Rydberg blockade on a king's graph with vacancies (18 atoms), at detuning Δ = 0

18 atoms sit on a square grid of spacing 1 (dots are empty):
  1  2  .  3  .  .
  4  5  6  7  8  .
  9 10 11  . 12 13
 14 15  . 16 17 18
A radius of 1.6 blockades 41 pairs. No such pair may be doubly excited. In units of half the Rabi frequency, H = −Σ σˣᵢ − Δk on the allowed configurations, where k counts excited atoms and Δ = 0. Bound the lowest energy E₀.

Bounds, including those on Hψ/ψ, ⟨k⟩ and the cliques' levels, are rounded outwards (lower ones down, upper ones up). Widths come from the printed bounds.

Keeping the blockade only inside the cliques {1,2,4,5}, {3,8}, {6,7,11}, {9,10,14,15}, {12,13,17,18}, {16} enlarges the space, which can only lower the energy. Each clique is then a superatom whose drive grows as √size, with lowest level −√4 = −2, −√3 > −1.733, −√2 > −1.415 and −√1 = −1, so E₀ ≥ −3×2 − 1.733 − 1.415 − 1 = −10.148.

Off-diagonal elements are ≤ 0, so E₀ ≥ min Hψ/ψ for any ψ > 0 (Barta). The N(k) configurations with k excitations leave at most F(k) atoms free to be excited. Take ψ = 0.58ᵏ. Then Hψ/ψ (last column) is lowest for an excited set that leaves the most free:
k | N | such a set | its free atoms | F | −k/0.58 − 0.58F ≥
0 | 1 | {} | {1…18} | 18 | −10.44
1 | 18 | {1} | {3,6…18} | 14 | −9.85
2 | 112 | {16,18} | {1…10,14,15} | 12 | −10.41
3 | 294 | {8,16,18} | {1,2,4,5,6,9,10,14,15} | 9 | −10.4
4 | 324 | {1,8,16,18} | {6,9,10,14,15} | 5 | −9.8
5 | 120 | {1,6,8,16,18} | {9,14,15} | 3 | −10.37
6 | 5 | {1,6,8,9,16,18} | {} | 0 | −10.35
So this ψ gives E₀ ≥ −10.44. From above, ψ = 0.5ᵏ weights the rows by N×0.25ᵏ ≈ 1, 4.50, 7, 4.59, 1.27, 0.117, 0.00122. The unrounded weights give ⟨k⟩ ≥ 2.053, so E₀ ≤ −(2/0.5)⟨k⟩ ≤ −8.21.

Now let ψ be any function of k. Barta gives E₀ ≥ −10.21 if every ratio r(k) = ψ(k+1)/ψ(k) has F(k)r(k) ≤ 10.21 − k/r(k−1). Rounding each down:
  r(0) = 10.21/18 → 0.567
  r(1) = (10.21 − 1/0.567)/14 → 0.603
  r(2) = (10.21 − 2/0.603)/12 → 0.574
  r(3) = (10.21 − 3/0.574)/9 → 0.553
  r(4) = (10.21 − 4/0.553)/5 → 0.595
  r(5) = (10.21 − 5/0.595)/3 → 0.602
and finally 10.21 − 6/0.602 ≈ 0.24 ≥ 0. This is a tridiagonal eigenproblem with squared off-diagonals (k+1)F(k) = 18, 28, 36, 36, 25, 18. Rayleigh's upper bound replaces F(k) by its mean (k+1)N(k+1)/N(k), giving 18, 2²×112/18 ≈ 24.9, 3²×294/112 ≈ 23.6, 4²×324/294 ≈ 17.6, 5²×120/324 ≈ 9.26, 6²×5/120 ≈ 1.50.

Barta's and Rayleigh's bounds, each optimized separately, with parameters counted after symmetry and widths relative to the 8.4215 that driving provably gains:
  ψ(k), from the two tridiagonal eigenvalues (6 parameters): [−10.2023, −8.2317], 23%
  a factor per excited atom (18 parameters): [−9.6732, −8.3884], 15%
  × a function of k (23 parameters): [−9.2078, −8.3948], 9.7%
  × a factor per free atom (38 parameters, 0.2 s): [−8.5658, −8.4200], 1.7%
  × pair factors at distance 2 in the blockade graph (75 parameters, 0.9 s): [−8.5089, −8.4205], 1.0%
  eigenvector (all 874 configurations): [−8.4216, −8.4215]

Elsewhere ψ(k) gives [−3.80, −3.55] at Δ = −4, [−17.70, −14.13] at Δ = 2 and [−120.89, −120.07] at Δ = 20. For large Δ the ends approach −6Δ − 18/Δ and −6Δ − 1.50/Δ.